The Ge–Cl midpoint density in GeCl⁺ from energy bounds alone

GeCl⁺ has a bond of 2.08 Å, with z pointing from Ge to Cl. Ĥ is the Coulomb Hamiltonian of 10 electrons (38 more are frozen) in 8 orbitals: 10σ² 11σ² 5π⁴ 12σ² of Hartree–Fock (RHF) in cc-pVTZ, and the 3 virtual combinations closest to the STO-3G space. Its rounded integrals define a finite-basis problem, not the continuum one. Energies are in mEh, with totals counted from E(RHF) = −2534.687 Eh. The Fock levels are 10σ −1340 (87% on Cl), 11σ −895 (57% on Ge), 5π −713 (92% on Cl), 12σ −683 (61% on Ge), 6π −191 (92% on Ge) and 13σ 19 (70% on Ge). Percentages are uncertified weights of orbitals on atoms and, below, of vectors in excitations i → a of the RHF determinant (only the largest are listed).

ψ is the lowest of 328 ¹A₁ states (in C₂v), and A is the Ge–Cl midpoint density, the density of all electrons halfway between those nuclei (in a₀⁻³). Operators are projected on these states. Enclose ⟨A⟩ in ψ from the concavity of the lowest energy of Ĥ + λA, using a sharp floor under the second level and these trial states, found anew at each λ in fixed orbitals: configuration interaction truncated by excitation rank. Bounds are rounded outwards. Widths are taken from the printed bounds; other table entries, intermediate steps and diagnostics use unrounded values.

As exceptions, the worked example's bounds on ⟨A⟩, its δ, each λ* and ratios quoted in the text come from the printed numbers. The Ritz bound U is rounded up, and Temple's L down.

Shell by shell, RHF gives 0.00834 (frozen electrons) + 2×0.02095 (10σ) + 2×0.02456 (11σ) + 2×0.01767 (12σ) ≈ 0.1347. A's spectrum lies between A₋ = 0.008 and A₊ = 0.142. With ψ as a trial state, the lowest ¹A₁ level of Ĥ + λ(A − 0.135) obeys E₀(λ) ≤ E₀(0) + λ(⟨A⟩ − 0.135). So ⟨A⟩ is enclosed by a Ritz bound U ≥ E₀(0) and Temple's L = E − σ²/(β − E) ≤ E₀(±λ), where E and σ are a trial state's mean energy and spread. β is the second level (at λ = 0, 88% 5π → 6π) rounded down, and is proved by an untimed Cholesky factorization after lifting the lowest state. λ is in mEh per a₀⁻³.

CISDT (127 functions) has U = −46.02. At λ = 2000, L = −51.806 − 41.018²/(161 + 51.806) ≈ −59.72, so ⟨A⟩ ≥ 0.135 + (−59.72 + 46.02)/2000 ≈ 0.1281. At λ = −5000, L = −50.908 − 36.892²/(205 + 50.908) ≈ −56.23, so ⟨A⟩ ≤ 0.135 + (−46.02 + 56.23)/5000 ≈ 0.1371.
λ | E | σ | β | L | ⟨A⟩
−20000 | −116.99 | 32.2 | 177 | −120.53 | ≤ 0.1388
−10000 | −68.32 | 34.3 | 205 | −72.63 | ≤ 0.1377
−5000 | −50.91 | 36.9 | 205 | −56.23 | ≤ 0.1371
−2000 | −45.60 | 38.7 | 196 | −51.80 | ≤ 0.1379
−1000 | −45.30 | 39.3 | 190 | −51.85 | ≤ 0.1409
0 | −46.02 | 39.8 | 183 | −52.96 | –
500 | −46.86 | 40.1 | 178 | −54.02 | ≥ 0.1190
1000 | −48.06 | 40.4 | 173 | −55.45 | ≥ 0.1255
2000 | −51.81 | 41.0 | 161 | −59.72 | ≥ 0.1281
5000 | −80.34 | 45.8 | 102 | −91.83 | ≥ 0.1258
10000 | −303.58 | 103 | −251 | −506.40 | ≥ 0.0889

Summed over excited states, the uncertified curvature −E₀″(0) is χ = 2×0.00631²/270 (77% 5π → 6π) + 2×0.00884²/604 (57% 11σ → 13σ) + 2×0.00860²/962 (43% 12σ² → 13σ²) + 2×0.00638²/966 (28% 11σ² → 6π²) + … ≈ 1.31×10⁻⁶. If the uncertainty δ = U − L(0) = 6.94 and χ stayed constant, ±λ would give a width of 2δ/λ + χλ, which is least, 0.0085, at λ* = √(13.88/(1.31×10⁻⁶)) ≈ 3300. Of the actual 0.0090, rounding aside, about 49% comes from the errors of L, 44% from curvature and the rest from the error of U.

For each trial space, trying round λ in a range set by λ*, the excitation gap and A's spread, and with the width in units of 0.00109, the distance from RHF's 0.13470 to the uncertified true 0.13361:
trial | dimension | ms each | δ | λ* | best λ tried | lower | upper | width
RHF | 1 | <0.1 | 240 | 19000 | 5000, −10000 | 0.03 | A₊ | 100
CISD | 44 | 0.2 | 24 | 6100 | 2000, −10000 | 0.115 | 0.140 | 23
CISDT | 127 | 0.4 | 6.9 | 3300 | 2000, −5000 | 0.1281 | 0.1371 | 8.3
CISDTQ | 251 | 2 | 0.45 | 830 | ±1000 | 0.1323 | 0.1346 | 2.1
CISDTQ5 | 309 | 3 | 0.024 | 190 | ±200 | 0.13335 | 0.13386 | 0.47

From CISDT to CISDTQ5, δ shrinks 290-fold and the width 18-fold. The RHF value, 0.134701, is first excluded by CISDTQ, and CISDTQ5 proves that correlation in this space lowers ⟨A⟩ by 0.00084 to 0.00136 a₀⁻³. Of the uncertified shift, −0.00109, changes of occupation (chiefly 11σ −0.030, 5π −0.034, 12σ −0.050, 6π +0.088 and 13σ +0.029) supply −0.00159. The other 0.00050 is off-diagonal, A_pq times the density matrix, with its largest terms from 11σ–12σ (2×0.0208×0.0216 ≈ 0.00090), 12σ–13σ (2×0.00768×(−0.0296) ≈ −0.00045) and 11σ–13σ (2×0.00905×0.0206 ≈ 0.00037).

Varying Ge–Cl, with new orbitals but λ kept near its best value above, CISDTQ5 gives:
Ge–Cl | RHF value | β − U | δ | λ | lower | upper
1.80 Å | 0.2161 | 310 | 0.018 | ±200 | 0.21515 | 0.21542
2.08 Å | 0.1347 | 230 | 0.024 | ±200 | 0.13335 | 0.13386
2.40 Å | 0.0812 | 156 | 0.015 | 100, −200 | 0.07973 | 0.08017
2.80 Å | 0.0448 | 89 | 0.0098 | ±100 | 0.04318 | 0.04349
3.30 Å | 0.022 | 40 | 0.016 | ±200 | 0.02015 | 0.02042

So ⟨A⟩ falls at each step from 1.80 Å to 3.30 Å.